Ground-state conditions on ⟨YY⟩ for the spin-1/2 anisotropic XY model in a field on a 1/5-depleted triangular lattice, J = (0.4, 0.6, 0.5, 1), η = −0.5, h = 1.5

Spins 1/2 with Pauli matrices X, Y, Z sit on an infinite triangular lattice with 1/5 of its sites removed. Its 2D cell has four sites (A1, A2, B1, B2), and B1(1,0) is B1 shifted by (1,0) cells. Each cell's nine bonds form four symmetry classes:
class 1, J₁ = 0.4: A1–B1, A1–B1(1,0), A2–B2, A2–B2(−1,0) (making chains)
class 2, J₂ = 0.6: A1–A2, A1–A2(1,0) (making chains)
class 3, J₃ = 0.5: B1–B2(0,−1) (making dimers)
class 4, J₄ = 1: A1–B2, A2–B1 (making dimers)
H = Σ J (XᵢXⱼ + η YᵢYⱼ) − h Σ Zᵢ counts each bond once, with η = −0.5 and h = 1.5. Bound y₄, the mean of ⟨YY⟩ over the class-4 bonds, from both sides, for every periodic state that has the least energy per site, e.

Bounds and ranges are rounded outwards (lower ends down, upper ends up), and a tiny safety margin can shift even round values. Widths and percentages come from the printed numbers.

Let x₁, x₂, x₃, x₄ be the means of ⟨XX⟩ over each class, y₁, y₂, y₃, y₄ those of ⟨YY⟩ over each class and m(A), m(B) those of ⟨Z⟩ over each letter's sites. Then e = 0.4 x₁ + 0.3 x₂ + 0.125 x₃ + 0.5 x₄ − 0.2 y₁ − 0.15 y₂ − 0.0625 y₃ − 0.25 y₄ − 0.75 m(A) − 0.75 m(B). A ground state is stationary, ⟨[H, O]⟩ = 0 for any local O. It is also stable, ⟨P†[H, P]⟩ ≥ 0, as no local operator P can lower its energy (Bratteli–Kishimoto–Robinson). Both conditions are linear in the state, so they survive averaging over symmetries.

Call A1 site 0 and its neighbours B1, B1(1,0), A2, A2(1,0), B2 sites 1 to 5. Then
  [H, X₀]/2i = −1.5 Y₀ + 0.2 Z₀Y₁ + 0.2 Z₀Y₂ + 0.3 Z₀Y₃ + 0.3 Z₀Y₄ + 0.5 Z₀Y₅
  [H, Y₀]/2i = 1.5 X₀ + 0.4 Z₀X₁ + 0.4 Z₀X₂ + 0.6 Z₀X₃ + 0.6 Z₀X₄ + Z₀X₅
For P = aX₀ + ibY₀, stability reads a²(1.5 m(A) + 0.4 y₁ + 0.6 y₂ + 0.5 y₄) + 2ab(−1.5) + b²(1.5 m(A) − 0.8 x₁ − 1.2 x₂ − x₄) ≥ 0 for all real a and b. In particular a = ±b gives 3m(A) + 0.4 y₁ + 0.6 y₂ + 0.5 y₄ − 0.8 x₁ − 1.2 x₂ − x₄ − 3 ≥ 0 and 3m(A) + 0.4 y₁ + 0.6 y₂ + 0.5 y₄ − 0.8 x₁ − 1.2 x₂ − x₄ + 3 ≥ 0.
Stationarity of Y₀X₁, with equivalent strings merged and A1(−1,0) as site 6 and B2(0,−1) as site 7, is
  0.4 m(A) + 0.2 m(B) + 1.5 x₁ − 1.5 y₁ + 0.5 ⟨Y₀Z₁Y₃⟩ + 0.2 ⟨Y₀Z₁Y₆⟩ + 0.25 ⟨Y₀Z₁Y₇⟩ + 0.4 ⟨Z₀X₁X₂⟩ + 0.6 ⟨Z₀X₁X₃⟩ + 0.6 ⟨Z₀X₁X₄⟩ + ⟨Z₀X₁X₅⟩ = 0.

Any state bounds e from above. These repeat a unit along the given cell vectors, perhaps with commuting or disjoint gates on top, so that interval arithmetic can evaluate them on the infinite lattice.
optimized unit | repeated by | e ≤
eight unentangled spins | (1,0) (1,−2) | −1.5050
four spins with 9 commuting gates exp(−iθSᶻSᶻ), one a bond, in local axes | (1,0) (0,1) | −1.7643
one 16-site cluster | (3,1) (1,−1) | −1.7448
one 16-site cluster joined by four 4-site gates | (3,1) (1,−1) | −1.7723

The matrix ⟨P†Q⟩ over any list of operators is positive semidefinite in every state. A ground state averaged over symmetries keeps its energy, so entries can be equated under translations and 4 point operations, and many vanish or coincide by spin symmetries and time reversal. Optimizing over the remaining entries, or moments, is a semidefinite program, whose dual certificate is verified in interval arithmetic. Lists are centred on A1 and B1, with 1 included, and reach is the sum of an operator's sites' distances from the centre, in bonds. This positivity uses X, Y, Z to reach 2 (39+42); H's own bond strings to reach 2 (18+12); other Pauli strings on bonds to reach 1 (35+28); products of spins two steps apart to reach 2 (117+117). Stability uses X, Y, Z to reach 1 (18+15); bond strings to reach 1 (45+36). The equations come from those short products O of two listed operators whose commutator needs no new moment. Each row minimizes and maximizes y₄, and also e where no trial energy is assumed.
row | constraints | moments | equations | y₄ | width, of the possible 2 | e | seconds for y₄
1 | positivity, and e at most the unentangled state's | 1367 | 0 | −0.144 to 0.848 | 50% | ≥ −1.7755 | 3
2 | positivity, and e at most the best trial state's | 1367 | 0 | 0.356 to 0.468 | 5.6% | ≥ −1.7755 | 3
3 | positivity and stationarity, with no trial state | 1367 | 54 | −0.983 to 0.946 | 96% | −1.7755 to 1.8758 | 3
4 | row 3, and stability for P on one site | 1367 | 54 | 0.152 to 0.591 | 22% | −1.7755 to −1.4999 | 3
5 | row 3, and stability for sums of one-site operators | 1367 | 54 | 0.333 to 0.454 | 6.1% | −1.7755 to −1.6313 | 3
6 | row 5, with bond strings in those sums | 1367 | 54 | 0.404 to 0.419 | 0.75% | −1.7755 to −1.7690 | 4
7 | row 6 without stationarity | 1367 | 0 | 0.394 to 0.429 | 1.8% | −1.7755 to −1.7684 | 4
8 | row 6, and e at most the best trial state's | 1367 | 54 | 0.405 to 0.419 | 0.70% | ≥ −1.7755 | 3
9 | row 8 with longer lists | 3525 | 224 | 0.409 to 0.417 | 0.40% | ≥ −1.7747 | 49

Row 9 takes H's own bond strings to reach 3 (36+34); other Pauli strings on bonds to reach 2 (63+42); three-spin products to reach 2 (270+162) for positivity and X, Y, Z to reach 2 (39+42) for stability. The trial energy alone (row 2) leaves a window of 0.112, stability and stationarity alone (row 6) leave 0.015, and together (row 8) they leave 0.014. With no wavefunction at all, the conditions prove e ≤ −1.7690, which beats the unentangled state but not the best one.

The rows' certificates aren't printed. Row 9 gives the best lower bound on e, and a trial state the best upper one. So −1.7747 ≤ e ≤ −1.7723, which is 0.2673 to 0.2697 below the unentangled state's −1.5050. Diagonalizing 16 sites with periods (2,0) (1,−2) gives an uncertified −1.7753, which the lower bound rules out for the infinite lattice.
The result is 0.409 ≤ y₄ ≤ 0.417, from row 9. The unentangled state has 0.000, which is ruled out, and the best trial state has 0.414. Row 8 also bounds other symmetry-averaged means:
mean | proved range
x₁ | −0.126 to −0.095
x₂ | −0.146 to −0.115
x₃ | −0.238 to −0.191
XX on A1–A1(1,0) (2 steps apart) | −0.005 to 0.072
XX on A1–B2(0,−1) (2 steps apart) | −0.026 to 0.070
XX on A1–A2(1,−1) (3 steps apart) | −0.189 to 0.175

At other fields, row 6 needs no trial state to give:
h | y₄ | e | width of e's range, relative to its lower end
0.5 | 0.445 to 0.822 | −1.0444 to −0.8606 | 18%
1 | 0.483 to 0.559 | −1.3681 to −1.3405 | 2.0%
2 | 0.331 to 0.335 | −2.2191 to −2.2169 | 0.099%
2.5 | 0.276 to 0.279 | −2.6814 to −2.6804 | 0.037%
3.5 | 0.206 to 0.207 | −3.6346 to −3.6342 | 0.011%